Bottom of the lowest band, from local energies, in a hexagonal lattice with plane group p31m

A particle in the infinite continuum has H = −∇² + V, where

V = −2 C₁ − C₂ + 0.6 C₃
C₁ = sin(2x − y) − sin(x − 2y) − sin(x + y)
C₂ = cos 2x + cos 2y + cos(2x − 2y)
C₃ = sin(3x − 2y) + sin(3x − y) − sin(2x − 3y) − sin(2x + y) − sin(x − 3y) − sin(x + 2y)

The coordinates are the phases bᵢ·r of the cell's reciprocal basis, so ∇² = ∂x² + ∂x∂y + ∂y², with energies in units of ħ²b₁²/2m. Reciprocal vectors G = (h, j) have integer entries, and |G|² = h² + hj + j². Bound the least energy E₀, which is measured from V's mean.

Bounds are rounded outwards (lower ones down, upper ones up). Percentages come from the printed numbers.

Term by term V ≥ −(2×3 + 1×3 + 0.6×6) = −12.6, and subdividing the cell proves V ≥ v = −7.46. To improve on E₀ ≥ −7.46, write H = (∇ + ∇S)†·(∇ + ∇S) + ε, with S real and periodic. Here ε = V + ∇²S − |∇S|² is the local energy of exp(−S). The first term is nonnegative and annihilates exp(−S), so min ε ≤ E₀ ≤ max ε (Barta).

Build S from C₁, C₂ and C₃. Each symmetrized wave C below has −∇²C = tC, so its coefficient in ∇Cᵢ·∇Cⱼ is that in CᵢCⱼ times (tᵢ + tⱼ − t)/2.

wave | t | size at most
C₁ | 3 | 3
C₂ | 4 | 3
C₃ | 7 | 6
C₄ = cos x + cos y + cos(x − y) | 1 | 3
C₅ = cos(2x − y) + cos(x − 2y) + cos(x + y) | 3 | 3
C₆ = cos(3x − 2y) + cos(3x − y) + cos(2x − 3y) + cos(2x + y) + cos(x − 3y) + cos(x + 2y) | 7 | 6
C₇ = cos 3x + cos 3y + cos(3x − 3y) | 9 | 3
C₈ = cos(4x − 2y) + cos(2x − 4y) + cos(2x + 2y) | 12 | 3
C₉ = cos(4x − 3y) + cos(4x − y) + cos(3x − 4y) + cos(3x + y) + cos(x − 4y) + cos(x + 3y) | 13 | 6
C₁₀ = sin(4x − 3y) + sin(4x − y) − sin(3x − 4y) − sin(3x + y) − sin(x − 4y) − sin(x + 3y) | 13 | 6
C₁₁ = cos 4x + cos 4y + cos(4x − 4y) | 16 | 3
C₁₂ = cos(5x − 3y) + cos(5x − 2y) + cos(3x − 5y) + cos(3x + 2y) + cos(2x − 5y) + cos(2x + 3y) | 19 | 6
C₁₃ = sin(5x − 3y) + sin(5x − 2y) − sin(3x − 5y) − sin(3x + 2y) − sin(2x − 5y) − sin(2x + 3y) | 19 | 6
C₁₄ = cos(5x − 4y) + cos(5x − y) + cos(4x − 5y) + cos(4x + y) + cos(x − 5y) + cos(x + 4y) | 21 | 6
C₁₅ = sin(5x − 4y) + sin(5x − y) − sin(4x − 5y) − sin(4x + y) − sin(x − 5y) − sin(x + 4y) | 21 | 6
C₁₆ = cos 5x + cos 5y + cos(5x − 5y) | 25 | 3
C₁₇ = cos(6x − 3y) + cos(3x − 6y) + cos(3x + 3y) | 27 | 3
C₁₈ = cos(6x − 4y) + cos(6x − 2y) + cos(4x − 6y) + cos(4x + 2y) + cos(2x − 6y) + cos(2x + 4y) | 28 | 6

C₁² = 3/2 − C₅ + C₇ − (1/2) C₈, so |∇C₁|² = 9/2 − (3/2) C₅ − (3/2) C₇ + (3/2) C₈
C₁C₂ = −(1/2) C₃ + (1/2) C₁₀, so ∇C₁·∇C₂ = −(3/2) C₁₀
C₁C₃ = C₄ − C₂ − (1/2) C₆ + (1/2) C₉ + C₁₁ − (1/2) C₁₂, so ∇C₁·∇C₃ = (9/2) C₄ − 3 C₂ − (3/4) C₆ − (3/4) C₉ − 3 C₁₁ + (9/4) C₁₂
C₂² = 3/2 + C₂ + C₈ + (1/2) C₁₁, so |∇C₂|² = 6 + 2 C₂ − 2 C₈ − 2 C₁₁
C₂C₃ = −C₁ − (1/2) C₁₀ + (1/2) C₁₃ + (1/2) C₁₅, so ∇C₂·∇C₃ = −4 C₁ + (1/2) C₁₀ − 2 C₁₃ − (5/2) C₁₅
C₃² = 3 + C₄ − C₅ − C₆ − C₈ + C₁₁ + C₁₄ + C₁₆ − C₁₇ − (1/2) C₁₈, so |∇C₃|² = 21 + (13/2) C₄ − (11/2) C₅ − (7/2) C₆ − C₈ − C₁₁ − (7/2) C₁₄ − (11/2) C₁₆ + (13/2) C₁₇ + (7/2) C₁₈

For S = s₁C₁ + s₂C₂ + s₃C₃, ε has mean −4.5 s₁² − 6 s₂² − 21 s₃², and its terms include C₁ times −2 − 3 s₁ + 8 s₂s₃, C₂ times −1 − 4 s₂ + 6 s₁s₃ − 2 s₂² and C₃ times 0.6 − 7 s₃.

The coefficients −2/3, −0.25 and 3/35 would make ∇²S cancel V. Tuned for a term-by-term estimate, S = −0.062 C₁ − 0.11 C₂ + 0.085 C₃ gives
ε = −0.241623 − 1.8888 C₁ − 0.61582 C₂ + 0.005 C₃ + 0.0004675 C₄ + 0.0455035 C₅ + 0.0173825 C₆ + 0.005766 C₇ + 0.025659 C₈ − 0.007905 C₉ + 0.02981 C₁₀ − 0.000195 C₁₁ + 0.023715 C₁₂ − 0.0374 C₁₃ + 0.0252875 C₁₄ − 0.04675 C₁₅ + 0.0397375 C₁₆ − 0.0469625 C₁₇ − 0.0252875 C₁₈.
The waves add up to at most 9.318 in size, so E₀ ≥ −9.56, which is no better than v.

Tuned for the true minimum, S = −0.36 C₁ − 0.18 C₂ + 0.048 C₃ gives
ε = −0.825984 − 0.98912 C₁ − 0.44848 C₂ + 0.264 C₃ + 0.140544 C₄ + 0.207072 C₅ − 0.017856 C₆ + 0.1944 C₇ − 0.127296 C₈ − 0.02592 C₉ + 0.20304 C₁₀ − 0.036576 C₁₁ + 0.07776 C₁₂ − 0.03456 C₁₃ + 0.008064 C₁₄ − 0.0432 C₁₅ + 0.012672 C₁₆ − 0.014976 C₁₇ − 0.008064 C₁₈.
At (0, π), ε ≈ −3.34, and subdivision proves −3.47 ≤ ε ≤ 2.4 everywhere.

Since min ε is concave in S, it can be maximized numerically, and then proved by subdivision. The listed waves join S in order of their terms' sizes in the last ε above. The shortfall is measured from the upper end of −2.6685 ≤ E₀ ≤ −2.6684, which Ritz's method and a Schur complement give in 468 fully symmetric functions (the ground state is positive, so it has that symmetry).

waves in S | rounded coefficients of C₁, C₂, C₃ | E₀ ≥ | relative shortfall | time
C₁, C₂ and C₃ | −0.36, −0.18, 0.047 | −3.457 | 30% | 49 ms
+ C₅, C₁₀ | −0.40, −0.24, 0.064 | −3.060 | 15% | 60 ms
+ C₄, C₇, C₁₂ | −0.47, −0.21, 0.049 | −2.888 | 8.2% | 0.1 s
+ C₈, C₉, C₁₁, C₁₃, C₁₅ | −0.50, −0.18, 0.042 | −2.839 | 6.4% | 0.2 s
+ C₆, C₁₄, C₁₆, C₁₇, C₁₈ | −0.55, −0.21, 0.039 | −2.744 | 2.8% | 0.5 s
+ 18 more from the previous row's ε | −0.59, −0.23, 0.039 | −2.701 | 1.2% | 3.5 s

Add one wave to C₁, C₂ and C₃ and optimize again, for six of the 15 others. C₅ with a rounded coefficient of 0.081 gives E₀ ≥ −3.319 (removing 17% of the shortfall), C₇ with 0.015 gives −3.436 (2.7%), C₈ with −0.013 gives −3.394 (8.0%), C₁₀ with 0.017 gives −3.146 (39%) and C₁₂ with 0.0079 gives −3.348 (14%). C₄ removes little or nothing.

Second-order perturbation theory gives −2²×(3/2)/3 − 1²×(3/2)/4 − 0.6²×3/7 ≈ −2.529, which is provably too high, by about 5.2% of |E₀|.